Free energy of the Ising antiferromagnet on the square lattice

The infinite square lattice has a site at each integer (x,y). Bonds join sites that differ by (1,0) or (0,1). Each site has a spin + or −, and δᵢⱼ is 1 for equal spins and 0 otherwise. The Boltzmann weight has a factor (2/3)^δᵢⱼ for each bond. Up to a shift of the energy's zero, that is H = −ΣJσᵢσⱼ with βJ = −0.203. Bound κ = lim Z^(1/N), where Z sums these weights on a rectangle of N sites with free boundaries. The free energy per site is −kT ln κ.

Bounds are rounded outwards (lower ones down, upper ones up), and the gaps between them come from the printed numbers.

Let λₙ and μₙ be the growth factors of Z per row on an open strip and on a cylinder, with rows of n sites. Building Z column by column instead uses a matrix S that is symmetric, because the weights are mirror symmetric. Rayleigh's principle for S, with half of a strip as trial vector, gives κ^(n−m) ≥ λₙ/λₘ for odd m < n, and tr Sⁿ gives κⁿ ≤ μₙ for even n (Calkin–Wilf).

Each growth factor is the top eigenvalue of a transfer matrix T. Rows equivalent under spatial symmetry or exchanging + with − form one class. Entry (i, j) sums the weights of all rows of class j that can follow one of class i.

Strip of 1, on + alone: λ₁ = 5/3.
Strip of 2, on ++, +−: 27T = [26 36; 24 39], so λ₂ = (65 + 5√145)/54 ≈ 2.3187.
Cylinder of 2, joined both ways round, on ++, +−: 81T = [52 108; 48 117], so μ₂ = (169 + √24961)/162 ≈ 2.0185.
Strip of 3, on +++, ++−, +−+: 243T = [140 360 270; 120 390 270; 120 360 315] maps (2, 2, 2) to (1540, 1560, 1590), so 1540/2 ≤ 243λ₃ ≤ 1590/2. Numerically, λ₃ ≈ 3.2260.
Cylinder of 3, on +++, ++−: 729T = [280 1620; 240 1710], so μ₃ = (995 + 5√36001)/729 ≈ 2.6663.
Strip of 4, on ++++, +++−, ++−+, ++−−, +−+−, +−−+: 2187T = [776 1872 2808 864 1944 1296; 624 2028 2592 936 2106 1404; 624 1728 3042 936 2106 1404; 576 1872 2808 1164 1944 1296; 576 1872 2808 864 2619 1296; 576 1872 2808 864 1944 1746] maps (2, 2, 2, 2, 2, 2) to (19120, 19380, 19680, 19320, 20070, 19620), so 19120/2 ≤ 2187λ₄ ≤ 20070/2. Numerically, λ₄ ≈ 4.4883.
Cylinder of 4, on ++++, +++−, ++−−, +−+−: 6561T = [1552 11232 5184 5832; 1248 11268 5616 6318; 1152 11232 6084 5832; 1152 11232 5184 7857] maps (2, 2, 2, 2) to (47600, 48900, 48600, 50850), so 47600/2 ≤ 6561μ₄ ≤ 50850/2. Numerically, μ₄ ≈ 3.7563.

Each eigenvalue lies between a Rayleigh quotient and the largest ratio (Tv)ᵢ/vᵢ of a positive vector (Collatz–Wielandt), and what follows uses those enclosures unrounded, or the exact values. The table takes the best m, and gives the least gap so far in ln κ over the estimated entropy, Δ ≈ 0.648 per site.
n | m | κ ≥ | κ ≤ | gap/Δ | time
2 | 1 | 1.3911 | 1.4208 | 3.3% | <0.01 s
3 | 1 | 1.3912 | – | 3.2% | <0.01 s
4 | 3 | 1.39130 | 1.39217 | 0.096% | <0.01 s
5 | 3 | 1.39130 | – | 0.096% | <0.01 s
6 | 5 | 1.391308 | 1.391348 | 0.0044% | <0.01 s
7 | 5 | 1.391308 | – | 0.0044% | <0.01 s
8 | 7 | 1.3913089 | 1.3913112 | 0.00026% | <0.01 s
9 | 7 | 1.3913089 | – | 0.00026% | <0.01 s
10 | 9 | 1.39130894 | 1.39130909 | 1.7×10⁻⁵% | 0.01 s
11 | 9 | 1.3913089488 | – | 1.6×10⁻⁵% | <0.01 s
12 | 11 | 1.3913089488 | 1.3913089581 | 1.0×10⁻⁶% | 0.04 s

Parity matters here: μ₃^(1/3) = 1.3867 is below κ.

Altogether 0.3302449938 ≤ ln κ ≤ 0.3302450005. With all weights raised to the powers 1 ∓ 0.0002, μ₁₂ gives κ ≤ 1.3913972542 and κ ≤ 1.3912206732. As ln κ is convex in that power, chords to κ ≥ 1.3913089488 bound its slope, the mean log weight per site: −0.317337 ≤ ⟨ln w⟩ ≤ −0.317249. So the entropy has 0.647493 ≤ ln κ − ⟨ln w⟩ ≤ 0.647583.